Particular solutions in a convex heptagon

The vertices are A(0, 0), B(4, 0), C(6, 2), D(6, 3), E(5, 4), F(2, 5) and G(0, 1), anticlockwise. Enclose the lowest eigenvalues of the continuum −∇² with hard walls.

Bounds are rounded outwards (lower ones down, upper ones up), and the relative error ε is rounded up.

In polar coordinates about a corner, with θ = 0 on the next side and continuous across the polygon, write [ν] = J_ν(0.974r) sin νθ. If ν is a multiple of 180°/angle, this vanishes on both adjacent sides. The sum u of the terms below solves −∇²u = 0.974²u exactly, and is fitted to be small on the walls. Every fit starts from an accurate finite-element estimate of the level.

corner | angle | terms | r, θ at (3, 2) | value there
A | 90° | −2.07[2] | 3.606, 33.7° | −0.873
B | 135° | 1.47[4/3] + 0.12[8/3] | 2.236, 71.6° | 0.786
C | 135° | 0.04[4/3] + 0.04[8/3] | 3.000, 90.0° | 0.003
D | 135° | −0.72[4/3] + 1.08[8/3] | 3.162, 63.4° | −0.227
E | 153.43° | 0.56[1.173] + 0.97[2.346] − 0.75[3.519] | 2.828, 63.4° | 0.545
F | 98.13° | −0.47[1.834] | 3.162, 45.0° | −0.229
G | 153.43° | 0.31[1.173] − 2.46[2.346] − 1.99[3.519] | 3.162, 108.4° | 0.995

side | u at its midpoint, corner by corner | proved bound on its size along the side
AB | −0.01308 − 0.08032 + 0.19740 − 0.00675 − 0.09731 = −0.00006 | 0.0097
BC | −0.0463 − 0.4537 − 0.2665 − 0.0080 + 0.7767 = 0.0022 | 0.016
CD | 0.431 + 0.104 − 0.041 − 0.023 − 0.440 = 0.031 | 0.032
DE | 0.554 + 0.202 + 0.011 − 0.028 − 0.712 = 0.027 | 0.027
EF | 0.2665 − 0.0349 + 0.0259 + 0.1200 − 0.3678 = 0.0097 | 0.017
FG | −0.6041 + 0.0243 − 0.0147 + 0.4259 + 0.1581 = −0.0105 | 0.019
GA | 0.0153 − 0.0079 + 0.2102 − 0.2190 − 0.0018 = −0.0032 | 0.0035

On the disc of radius 2 about (3, 2), the angular mean of u is 1.000 J₀(0.974r), whose square integrates to 1.000²π×2²(J₀² + J₁²), with J₀ = 0.254 and J₁ = 0.580 at the rim. So ‖u‖ ≥ 2.24. Then ε = (wall maximum)√area/‖u‖ ≤ 0.032√21/2.24 ≤ 0.066, and Moler–Payne puts a level between 0.974²/(1 ± ε), in [0.88, 1.02]. It is λ₁, since finite elements prove λ₂ ≥ 2.11. Longer sums, with the wavenumber refitted, give:

terms | relative error ε | lower | upper | time
16 | 0.039 | 0.914 | 0.990 | 0.2 s
24 | 0.0044 | 0.9485 | 0.9570 | 0.4 s
32 | 0.00068 | 0.9520 | 0.9534 | 0.4 s
40 | 4.6×10⁻⁵ | 0.952653 | 0.952741 | 0.5 s
48 | 7.0×10⁻⁶ | 0.952690 | 0.952704 | 0.7 s

With one corner left out and all 32 terms placed at the others, ε is 0.029 without B (ν = 4/3), 0.023 without E (ν = 1.173), 0.012 without C (ν = 4/3), 0.0097 without D (ν = 4/3), 0.0083 without G (ν = 1.173), 0.0033 without F (ν = 1.834) and 0.00056 without A (ν = 2).

Higher levels are enclosed in the same way, and numbered by finite-element bounds on their neighbours.

level | the one before ≤ | the next ≥ | ε, 48 terms | enclosure
2 | 0.953 | 2.57 | 3.7×10⁻⁵ | 2.13019 to 2.13036
3 | 2.14 | 3.54 | 6.0×10⁻⁶ | 2.599772 to 2.599804
4 | 2.60 | 4.47 | 8.1×10⁻⁵ | 3.59246 to 3.59305